Bounding H² instead of H: four Pauli strings on three qubits

Each site has a spin ½ with Pauli matrices X, Y, Z, and a string is a product of these. Enclose the lowest eigenvalue E₀ of
  (a) H = 2X₁Z₂ + 3Z₁Y₂ − Y₁Z₃ + Z₂Y₃
  (b) H = −4X₁Z₂ − Z₁Y₂ − 2Y₁Z₃ + 4Z₂Y₃
  (c) H = 3X₁Z₂ + Z₁Y₂ − Y₁Z₃ − 2Z₂Y₃
  (d) H = −3X₁Z₂ − 2Z₁Y₂ − Y₁Z₃ − 2Z₂Y₃

Bounds are rounded outwards (lower ones down, upper ones up). Percentages come from the rounded numbers as printed.

(a) A sum Σ aP of mutually anticommuting strings squares to Σ a², so it is at least −√(Σ a²). Splitting the terms into such groups,
  3Z₁Y₂ − Y₁Z₃ + Z₂Y₃ ≥ −√(9 + 1 + 1) = −√11
  2X₁Z₂ ≥ −2
and E₀ ≥ −2 − √11 ≥ −5.3167.

In H², only commuting pairs leave cross terms:
  2(2X₁Z₂)(3Z₁Y₂) = −12Y₁X₂
  2(2X₁Z₂)(Z₂Y₃) = 4X₁Y₃
So H² = 15 − 12Y₁X₂ + 4X₁Y₃.

Grouping again,
  −12Y₁X₂ + 4X₁Y₃ ≤ √(144 + 16) = 4√10
Thus H² ≤ 15 + 4√10 and E₀ ≥ −5.2583.

For an upper bound, take the state (unnormalized, with Z = 1 on ↑):
  6|↑↑↑⟩ − i|↑↑↓⟩ + (−1 − 6i)|↑↓↑⟩ + |↑↓↓⟩ + (−6 + i)|↓↑↑⟩ + i|↓↑↓⟩ − 6i|↓↓↑⟩ + |↓↓↓⟩ on sites 1, 2 and 3, with ⟨X₁Z₂⟩ = −74/75, ⟨Y₁Z₃⟩ = 4/25, ⟨Z₁Y₂⟩ = −14/15, ⟨Z₂Y₃⟩ = −8/25
This gives ⟨H⟩ = 2·(−74/75) + 3·(−14/15) − 4/25 − 8/25 = −394/75 ≤ −5.2533.

Hence −5.2583 ≤ E₀ ≤ −5.2533, a gap of 0.095% of the trial energy's depth below the spectrum's mean (at 0). Numerically (uncertified) E₀ ≈ −5.25824, so the upper bound has 99% of the slack.

(b) Grouping the terms,
  −Z₁Y₂ − 2Y₁Z₃ + 4Z₂Y₃ ≥ −√(1 + 4 + 16) = −√21
  −4X₁Z₂ ≥ −4
and E₀ ≥ −4 − √21 ≥ −8.5826.

The cross terms are
  2(−4X₁Z₂)(−Z₁Y₂) = −8Y₁X₂
  2(−4X₁Z₂)(4Z₂Y₃) = −32X₁Y₃
So H² = 37 − 8Y₁X₂ − 32X₁Y₃.

Grouping again,
  −8Y₁X₂ − 32X₁Y₃ ≤ √(64 + 1024) = 8√17
Thus H² ≤ 37 + 8√17 and E₀ ≥ −8.3657.

For an upper bound, start from the uniform mixture with X₁Z₂ = 1, Z₂Y₃ = −1. With c = cos θ and s = sin θ, U = exp(iθG/2) has U†PU = cP + i·sPG if P anticommutes with G. Apply U in turn for
  G = Z₁Z₂Z₃, c₁ = 40/41, s₁ = −9/41
  G = Z₁X₂Y₃, c₂ = 40/41, s₂ = −9/41
Only products of the fixed strings have nonzero means in the starting state, so ⟨X₁Z₂⟩ = c₁ = 40/41, ⟨Z₁Y₂⟩ = −c₁s₂ = 360/1681, ⟨Y₁Z₃⟩ = −s₁ = 9/41, ⟨Z₂Y₃⟩ = −c₁c₂ = −1600/1681. This gives ⟨H⟩ = −4·(40/41) − 360/1681 − 2·(9/41) + 4·(−1600/1681) ≤ −8.3628.

Hence −8.3657 ≤ E₀ ≤ −8.3628, a gap of 0.035% of the trial energy's depth below the spectrum's mean (at 0). Numerically E₀ ≈ −8.36569, so the upper bound has over 99% of the slack.

(c) Grouping the terms,
  3X₁Z₂ − Y₁Z₃ ≥ −√(9 + 1) = −√10
  Z₁Y₂ − 2Z₂Y₃ ≥ −√(1 + 4) = −√5
and E₀ ≥ −√5 − √10 ≥ −5.3984.

The cross terms are
  2(3X₁Z₂)(Z₁Y₂) = −6Y₁X₂
  2(3X₁Z₂)(−2Z₂Y₃) = −12X₁Y₃
So H² = 15 − 6Y₁X₂ − 12X₁Y₃.

Grouping again,
  −6Y₁X₂ − 12X₁Y₃ ≤ √(36 + 144) = 6√5
Thus H² ≤ 15 + 6√5 and E₀ ≥ −5.3308.

For an upper bound, take the state:
  7|↑↑↑⟩ + (1 + 6i)|↑↑↓⟩ + (−1 − 3i)|↑↓↑⟩ + (−7 + i)|↓↑↑⟩ − 6i|↓↑↓⟩ − 3i|↓↓↑⟩ on sites 1, 2 and 3, with ⟨X₁Z₂⟩ = −188/191, ⟨Y₁Z₃⟩ = 32/191, ⟨Z₁Y₂⟩ = −84/191, ⟨Z₂Y₃⟩ = 168/191
This gives ⟨H⟩ = 3·(−188/191) − 84/191 − 32/191 − 2·(168/191) = −1016/191 ≤ −5.3193.

Hence −5.3308 ≤ E₀ ≤ −5.3193, a gap of 0.22% of the trial energy's depth below the spectrum's mean (at 0). Numerically E₀ ≈ −5.3307, so the upper bound has over 99% of the slack.

(d) Grouping the terms,
  −3X₁Z₂ − Y₁Z₃ ≥ −√(9 + 1) = −√10
  −2Z₁Y₂ − 2Z₂Y₃ ≥ −√(4 + 4) = −2√2
and E₀ ≥ −2√2 − √10 ≥ −5.9908.

The cross terms are
  2(−3X₁Z₂)(−2Z₁Y₂) = −12Y₁X₂
  2(−3X₁Z₂)(−2Z₂Y₃) = 12X₁Y₃
So H² = 18 − 12Y₁X₂ + 12X₁Y₃.

Grouping again,
  −12Y₁X₂ + 12X₁Y₃ ≤ √(144 + 144) = 12√2
Thus H² ≤ 18 + 12√2 and E₀ ≥ −5.9136.

For an upper bound, take the state:
  7|↑↑↑⟩ + (1 + 5i)|↑↑↓⟩ + (−3 + 4i)|↑↓↑⟩ + 3i|↑↓↓⟩ + (7 + i)|↓↑↑⟩ + (2 + 5i)|↓↑↓⟩ + (2 − 5i)|↓↓↑⟩ + (1 − 3i)|↓↓↓⟩ on sites 1, 2 and 3, with ⟨X₁Z₂⟩ = 222/227, ⟨Y₁Z₃⟩ = 44/227, ⟨Z₁Y₂⟩ = 158/227, ⟨Z₂Y₃⟩ = 156/227
This gives ⟨H⟩ = −3·(222/227) − 2·(158/227) − 44/227 − 2·(156/227) = −1338/227 ≤ −5.8942.

Hence −5.9136 ≤ E₀ ≤ −5.8942, a gap of 0.33% of the trial energy's depth below the spectrum's mean (at 0). Numerically E₀ ≈ −5.91359, so the upper bound has over 99% of the slack.